Free energy of the two-species Widom–Rowlinson gas on a two-dimensional net with coordination 2, 3, 4 and 5

The infinite net has sites A, B, C and D in each cell (x,y). The bonds are A–B, A–D, A–D(−1,0), B–C, C–C(0,1), C–D, D–D(0,1) and their translates, where a bare letter means cell 0. Each site is empty (0, with n = 0) or holds a particle a or b (n = 1). cᵢⱼ is 1 for two particles of different species and otherwise 0. The Boltzmann weight has a factor (1 − cᵢⱼ) for each bond and (1/3)^nᵢ for each site. Z sums these weights on a box of N sites with free boundaries. Bound p = lim (ln Z)/N, which is −βf per site.

Bounds are rounded outwards (lower ones down, upper ones up). Gaps and percentages come from the printed numbers.

Give the states 0, a, b independent probabilities (3/4, 1/4, 0) on every site, which breaks no exclusion. By Gibbs–Bogoliubov, p is at least any state's entropy plus its mean log weight, here 0.5623 + (1/4) ln(1/3), so p ≥ 0.2876.

Order the sites by y, then x, then letter, and write the weight as a product of one factor W per site, which depends on that site and on a few earlier ones, its shield. Summing over the last site turns its W into a number R(shield), and so on backwards, so each site multiplies Z by between min R and max R. Moving a positive factor from some sites in one W to their translates in another leaves p unchanged, and can make R more even. Each site is numbered 0, and its shield 1, 2, … is the first k of its list, but always includes those before the semicolon, with which it interacts.
A: D(−1,0); D(0,−1), C(0,−1), D(1,−1), C(1,−1), C(−1,0), D(2,−1)
B: A; C(0,−1), D(0,−1), D(1,−1), D(−1,0), C(1,−1), C(−1,0)
C: B, C(0,−1); A, D(0,−1), D(1,−1), D(−1,0), C(1,−1)
D: C, A, D(0,−1); D(1,−1), C(1,−1), D(−1,0), C(−1,0)
Shield states are listed up to permuting the species. States that break an exclusion within the shield cannot occur, and are left out.

With nothing moved, only the sites that interact with site 0 matter.
A: W = (1 − c₀₁) · (1/3)^n₀, so R(0) = 1 + 2×1/3 = 5/3, R(a) = 1 + 1/3 = 4/3.
B: W = (1 − c₀₁) · (1/3)^n₀, so R(0) = 1 + 2×1/3 = 5/3, R(a) = 1 + 1/3 = 4/3.
C: W = (1 − c₀₁)(1 − c₀₂) · (1/3)^n₀, so R(00) = 1 + 2×1/3 = 5/3, R(0a) = R(a0) = R(aa) = 1 + 1/3 = 4/3, R(ab) = 1.
D: W = (1 − c₀₁)(1 − c₀₂)(1 − c₀₃) · (1/3)^n₀, so R(000) = 1 + 2×1/3 = 5/3, R(0ab) = R(a0b) = R(aab) = R(ab0) = R(aba) = R(abb) = 1, and otherwise R = 4/3.
Hence 4/3 × 4/3 × 1 × 1 ≤ e^(4p) ≤ 5/3 × 5/3 × 5/3 × 5/3, and 0.143 ≤ p ≤ 0.511.

At k = 1, move factors from 1 of A to 0 of D; 1 of B to 0 of A; 2 of C to 0 of C; 1 of D to 0 of C and 3 of D to 0 of D.
A: W = (1 − c₀₁) · (1/3)^n₀ · (6/5)^n₁ · (4/5)^n₀, so R(0) = 1 + 2×4/15 = 23/15, R(a) = 6/5 + 8/25 = 38/25.
B: W = (1 − c₀₁) · (1/3)^n₀ · (5/4)^n₁, and R = 1 + 2×1/3 = 5/3 always.
C: W = (1 − c₀₁)(1 − c₀₂) · (1/3)^n₀ · (4/5)^(n₀ − n₂) · (9/10)^n₀, so R(00) = 1 + 2×6/25 = 37/25, R(0a) = R(aa) = 5/4 + 3/10 = 31/20, R(a0) = 1 + 6/25 = 31/25, R(ab) = 5/4.
D: W = (1 − c₀₁)(1 − c₀₂)(1 − c₀₃) · (1/3)^n₀ · (5/6)^n₀ · (10/9)^(−n₀ + n₁ + n₃), so R(000) = 1 + 2×1/4 = 3/2, R(0a0) = 1 + 1/4 = 5/4, R(0ab) = R(ab0) = 10/9, R(a0a) = R(aaa) = 100/81 + 25/81 = 125/81, R(a0b) = R(aab) = R(aba) = R(abb) = 100/81, and otherwise R = 25/18.
Hence 38/25 × 5/3 × 31/25 × 10/9 ≤ e^(4p) ≤ 23/15 × 5/3 × 31/20 × 125/81, and 0.312 ≤ p ≤ 0.453.

At k = 2, move factors from 1 of A to 0 of D; 1 of B to 0 of A; 1 of C to 0 of B; 2 of C to 0 of C; 2 of D to 0 of A; 3 of D to 0 of D and 1,2 of C to 0,2 of B.
A: W = (1 − c₀₁) · (1/3)^n₀ · (6/5)^(−n₀ + n₁) · (10/11)^n₀, so R(00) = R(0a) = 1 + 2×25/99 = 149/99, R(a0) = R(aa) = R(ab) = 6/5 + 10/33 = 248/165.
B: W = (1 − c₀₁) · (1/3)^n₀ · (6/5)^n₁ · (9/11)^(n₀ − n₀n₂) · (7/9)^c₀₂, so R(00) = 1 + 2×3/11 = 17/11, R(0a) = 1 + 1/3 + 7/27 = 43/27, R(a0) = 6/5 + 18/55 = 84/55, R(aa) = 6/5 + 2/5 = 8/5, R(ab) = 6/5 + 14/45 = 68/45.
C: W = (1 − c₀₁)(1 − c₀₂) · (1/3)^n₀ · (11/9)^(−n₀ + n₁ − n₁n₂ + n₂) · (9/7)^c₁₂, so R(00) = 1 + 2×3/11 = 17/11, R(0a) = R(a0) = R(aa) = 11/9 + 1/3 = 14/9, R(ab) = 11/7.
D: W = (1 − c₀₁)(1 − c₀₂)(1 − c₀₃) · (1/3)^n₀ · (5/6)^n₀ · (11/10)^(−n₀ + n₂ + n₃), so R(000) = 1 + 2×25/99 = 149/99, R(0aa) = R(aaa) = 121/100 + 11/36 = 341/225, R(0ab) = R(aab) = R(aba) = R(abb) = 121/100, R(a00) = 1 + 25/99 = 124/99, R(a0b) = R(ab0) = 11/10, and otherwise R = 62/45.
Hence 248/165 × 68/45 × 17/11 × 11/10 ≤ e^(4p) ≤ 149/99 × 8/5 × 11/7 × 341/225, and 0.337 ≤ p ≤ 0.437.

Next, arbitrary moved factors are optimized for each side separately, the lower one by a local search. The upper bound is then the Markov entropy decomposition, which replaces the entropy per site by that of a site given its shield. Gaps are relative to Δ ≈ 0.404, the midpoint of the best bounds.
k | shield states | p ≥ | p ≤ | gap/Δ | time
1 | 23 | 0.393 | 0.438 | 11% | 0.2 s
2 | 29 | 0.395 | 0.416 | 5.2% | 0.2 s
3 | 47 | 0.399 | 0.414 | 3.7% | 0.3 s
4 | 130 | 0.4038 | 0.4053 | 0.37% | 0.4 s
5 | 317 | 0.40415 | 0.40468 | 0.13% | 0.9 s
6 | 744 | 0.40425 | 0.40449 | 0.059% | 5 s
7 | 1,885 | 0.40432 | 0.40444 | 0.030% | 37 s

The Bethe approximation, 0.40383, lies 0.12% of Δ below the best lower bound. At k = 5, the upper bound is 0.511 with nothing moved, 0.4374 with one-site factors, 0.40553 with pairs, 0.40470 with triples and 0.40468 with four-site factors, as with all factors.

The local distribution that attains the k = 7 upper bound has, uncertified, ⟨nᵢ⟩ = 0.277, against 0.250 in the product state. With the weight (1/3)^(nᵢ) changed to w^(nᵢ), the bounds on p are these.
w | product state ≥ | k = 5 ≥ | k = 5 ≤
1/8 | 0.117 | 0.194308 | 0.194341
1/5 | 0.182 | 0.28017 | 0.28031
1/4 | 0.223 | 0.33016 | 0.33041
1/3 | 0.287 | 0.40415 | 0.40468
2/5 | 0.336 | 0.45688 | 0.45773
1/2 | 0.405 | 0.5278 | 0.5293
2/3 | 0.510 | 0.6298 | 0.6329